Frustration among eleven commuting Pauli strings on five qubits

Each site has a spin ½ with Pauli matrices X, Y, Z, and a string is a product of these. Using the relations among its commuting terms, find the lowest eigenvalue E₀ of
  (a) H = 2X₁Z₅ − 4X₃Y₄ − 4X₁Y₂X₃ + 2Y₁X₂Y₅ − 3X₂Y₃X₄ − 3Y₂X₃Z₅ + 5Y₂Y₄Z₅ − 5X₁Z₂Y₃Z₄ − 4Z₁Z₂Y₄Y₅ − 5Z₁Y₃X₄X₅ − 3X₁X₃Y₄Z₅
  (b) H = X₁Y₅ − 2X₃Y₄ + X₁Y₂X₃ + 2X₁Y₂Y₄ − X₂Y₃Z₄ − 2Y₂X₃Y₅ − X₁Z₂Y₃X₄ + 2Z₁Z₂X₃X₅ − 2Y₁Z₂Y₄Z₅ + 2Z₁Z₂Y₄X₅ + Y₁Y₃Z₄X₅
  (c) H = −X₁X₅ − Y₃Y₄ + X₁Y₂Y₃ − Z₁X₂Z₅ + X₂Z₃X₄ − 3X₂X₃Z₄ − 2Y₂Y₃X₅ − Y₂Y₄X₅ + 2Z₁Z₂Y₄Y₅ − 2X₁Y₃Y₄X₅ + Z₂X₃X₄X₅

(a) Give each string the sign that H favours: g₁ = −X₁Z₅, g₂ = X₃Y₄, g₃ = X₁Y₂X₃, g₄ = −Y₁X₂Y₅, g₅ = X₂Y₃X₄, g₆ = Y₂X₃Z₅, g₇ = −Y₂Y₄Z₅, g₈ = X₁Z₂Y₃Z₄, g₉ = Z₁Z₂Y₄Y₅, g₁₀ = Z₁Y₃X₄X₅, g₁₁ = X₁X₃Y₄Z₅. With the projectors uₖ = (1 − gₖ)/2,
  H = −40 + 4u₁ + 8u₂ + 8u₃ + 4u₄ + 6u₅ + 6u₆ + 10u₇ + 10u₈ + 8u₉ + 10u₁₀ + 6u₁₁.

Where a product is −1, at least one factor is −1. Among the frustrated products are
  g₁g₂g₁₁ = (−X₁X₃Y₄Z₅)(X₁X₃Y₄Z₅) = −1, so u₁ + u₂ + u₁₁ ≥ 1
  g₁g₃g₆ = (−Y₂X₃Z₅)(Y₂X₃Z₅) = −1, so u₁ + u₃ + u₆ ≥ 1
  g₂g₆g₇ = (Y₂Y₄Z₅)(−Y₂Y₄Z₅) = −1, so u₂ + u₆ + u₇ ≥ 1
  g₃g₇g₁₁ = (−X₁X₃Y₄Z₅)(X₁X₃Y₄Z₅) = −1, so u₃ + u₇ + u₁₁ ≥ 1
  g₂g₃g₄g₉ = (X₁Y₂Y₄)(−Y₁X₂Y₅)(Z₁Z₂Y₄Y₅) = (−Z₁Z₂Y₄Y₅)(Z₁Z₂Y₄Y₅) = −1, so u₂ + u₃ + u₄ + u₉ ≥ 1
  g₂g₃g₅g₈ = (X₁Y₂Y₄)(X₂Y₃X₄)(X₁Z₂Y₃Z₄) = (−X₁Z₂Y₃Z₄)(X₁Z₂Y₃Z₄) = −1, so u₂ + u₃ + u₅ + u₈ ≥ 1
  g₄g₇g₈g₁₀ = (−Y₁Z₂Y₄X₅)(X₁Z₂Y₃Z₄)(Z₁Y₃X₄X₅) = (−Z₁Y₃X₄X₅)(Z₁Y₃X₄X₅) = −1, so u₄ + u₇ + u₈ + u₁₀ ≥ 1
  g₅g₆g₈g₁₁ = (Z₂Z₃X₄Z₅)(X₁Z₂Y₃Z₄)(X₁X₃Y₄Z₅) = (−X₁X₃Y₄Z₅)(X₁X₃Y₄Z₅) = −1, so u₅ + u₆ + u₈ + u₁₁ ≥ 1
  g₅g₇g₉g₁₀ = (Z₂Y₃Z₄Z₅)(Z₁Z₂Y₄Y₅)(Z₁Y₃X₄X₅) = (−Z₁Y₃X₄X₅)(Z₁Y₃X₄X₅) = −1, so u₅ + u₇ + u₉ + u₁₀ ≥ 1
  g₃g₆g₈g₉g₁₀ = (X₁Z₅)(X₁Z₂Y₃Z₄)(Z₁Z₂Y₄Y₅)(Z₁Y₃X₄X₅) = (Z₂Y₃Z₄Z₅)(Z₁Z₂Y₄Y₅)(Z₁Y₃X₄X₅) = (−Z₁Y₃X₄X₅)(Z₁Y₃X₄X₅) = −1, so u₃ + u₆ + u₈ + u₉ + u₁₀ ≥ 1
With weights 11/3, 1/3, 5/3, 5/3, 1, 5/3, 3, 2/3, 11/3 and 10/3 they add up to 4u₁ + 8u₂ + 8u₃ + 4u₄ + 6u₅ + 6u₆ + 10u₇ + (26/3)u₈ + 8u₉ + 10u₁₀ + 6u₁₁ ≥ 62/3. No coefficient exceeds H's, so E₀ ≥ −40 + 62/3 = −58/3.

The strings g₁, g₂, g₃, g₄ and g₅ are independent, so some state has g₁ = g₂ = g₃ = 1, g₄ = g₅ = −1. In it
  g₆ = −g₁g₃ = −1
  g₇ = g₁g₂g₃ = 1
  g₈ = −g₂g₃g₅ = 1
  g₉ = −g₂g₃g₄ = 1
  g₁₀ = g₁g₄g₅ = 1
  g₁₁ = −g₁g₂ = −1
It pays for g₄, g₅, g₆ and g₁₁, and has energy −40 + 4 + 6 + 6 + 6 = −18. Every level is −40 plus an even integer, which lifts the lower bound to −18. The bounds meet, so E₀ = −18.

(b) Let g₁ = −X₁Y₅, g₂ = X₃Y₄, g₃ = −X₁Y₂X₃, g₄ = −X₁Y₂Y₄, g₅ = X₂Y₃Z₄, g₆ = Y₂X₃Y₅, g₇ = X₁Z₂Y₃X₄, g₈ = −Z₁Z₂X₃X₅, g₉ = Y₁Z₂Y₄Z₅, g₁₀ = −Z₁Z₂Y₄X₅, g₁₁ = −Y₁Y₃Z₄X₅. Then
  H = −17 + 2u₁ + 4u₂ + 2u₃ + 4u₄ + 2u₅ + 4u₆ + 2u₇ + 4u₈ + 4u₉ + 4u₁₀ + 2u₁₁.

Among the frustrated products are
  g₁g₉g₁₀ = (Z₁Z₂Y₄X₅)(−Z₁Z₂Y₄X₅) = −1, so u₁ + u₉ + u₁₀ ≥ 1
  g₄g₅g₇ = (−X₁Z₂Y₃X₄)(X₁Z₂Y₃X₄) = −1, so u₄ + u₅ + u₇ ≥ 1
  g₃g₆g₉g₁₀ = (−X₁Y₅)(Y₁Z₂Y₄Z₅)(−Z₁Z₂Y₄X₅) = (Z₁Z₂Y₄X₅)(−Z₁Z₂Y₄X₅) = −1, so u₃ + u₆ + u₉ + u₁₀ ≥ 1
With weights 2, 2 and 2 they add up to 2u₁ + 2u₃ + 2u₄ + 2u₅ + 2u₆ + 2u₇ + 4u₉ + 4u₁₀ ≥ 6, so E₀ ≥ −17 + 6 = −11.

The strings g₁, g₂, g₃, g₅ and g₈ are independent, so some state has g₁ = g₂ = g₃ = g₈ = 1, g₅ = −1. In it
  g₄ = g₂g₃ = 1
  g₆ = g₁g₃ = 1
  g₇ = −g₂g₃g₅ = 1
  g₉ = −g₁g₂g₈ = −1
  g₁₀ = g₂g₈ = 1
  g₁₁ = −g₃g₅g₈ = 1
It pays for g₅ and g₉, and has energy −17 + 2 + 4 = −11. The bounds meet, so E₀ = −11.

(c) Let g₁ = X₁X₅, g₂ = Y₃Y₄, g₃ = −X₁Y₂Y₃, g₄ = Z₁X₂Z₅, g₅ = −X₂Z₃X₄, g₆ = X₂X₃Z₄, g₇ = Y₂Y₃X₅, g₈ = Y₂Y₄X₅, g₉ = −Z₁Z₂Y₄Y₅, g₁₀ = X₁Y₃Y₄X₅, g₁₁ = −Z₂X₃X₄X₅. Then
  H = −16 + 2u₁ + 2u₂ + 2u₃ + 2u₄ + 2u₅ + 6u₆ + 4u₇ + 2u₈ + 4u₉ + 4u₁₀ + 2u₁₁.

Among the frustrated products are
  g₁g₃g₇ = (−Y₂Y₃X₅)(Y₂Y₃X₅) = −1, so u₁ + u₃ + u₇ ≥ 1
  g₂g₅g₆ = (−X₂X₃Z₄)(X₂X₃Z₄) = −1, so u₂ + u₅ + u₆ ≥ 1
  g₆g₈g₁₁ = (Z₂X₃X₄X₅)(−Z₂X₃X₄X₅) = −1, so u₆ + u₈ + u₁₁ ≥ 1
With weights 2, 2 and 2 they add up to 2u₁ + 2u₂ + 2u₃ + 2u₅ + 4u₆ + 2u₇ + 2u₈ + 2u₁₁ ≥ 6, so E₀ ≥ −16 + 6 = −10.

The strings g₁, g₂, g₃, g₄ and g₅ are independent, so some state has g₁ = g₂ = g₄ = 1, g₃ = g₅ = −1. In it
  g₆ = −g₂g₅ = 1
  g₇ = −g₁g₃ = 1
  g₈ = −g₁g₂g₃ = 1
  g₉ = −g₁g₂g₃g₄ = 1
  g₁₀ = g₁g₂ = 1
  g₁₁ = −g₁g₃g₅ = −1
It pays for g₃, g₅ and g₁₁, and has energy −16 + 2 + 2 + 2 = −10. The bounds meet, so E₀ = −10.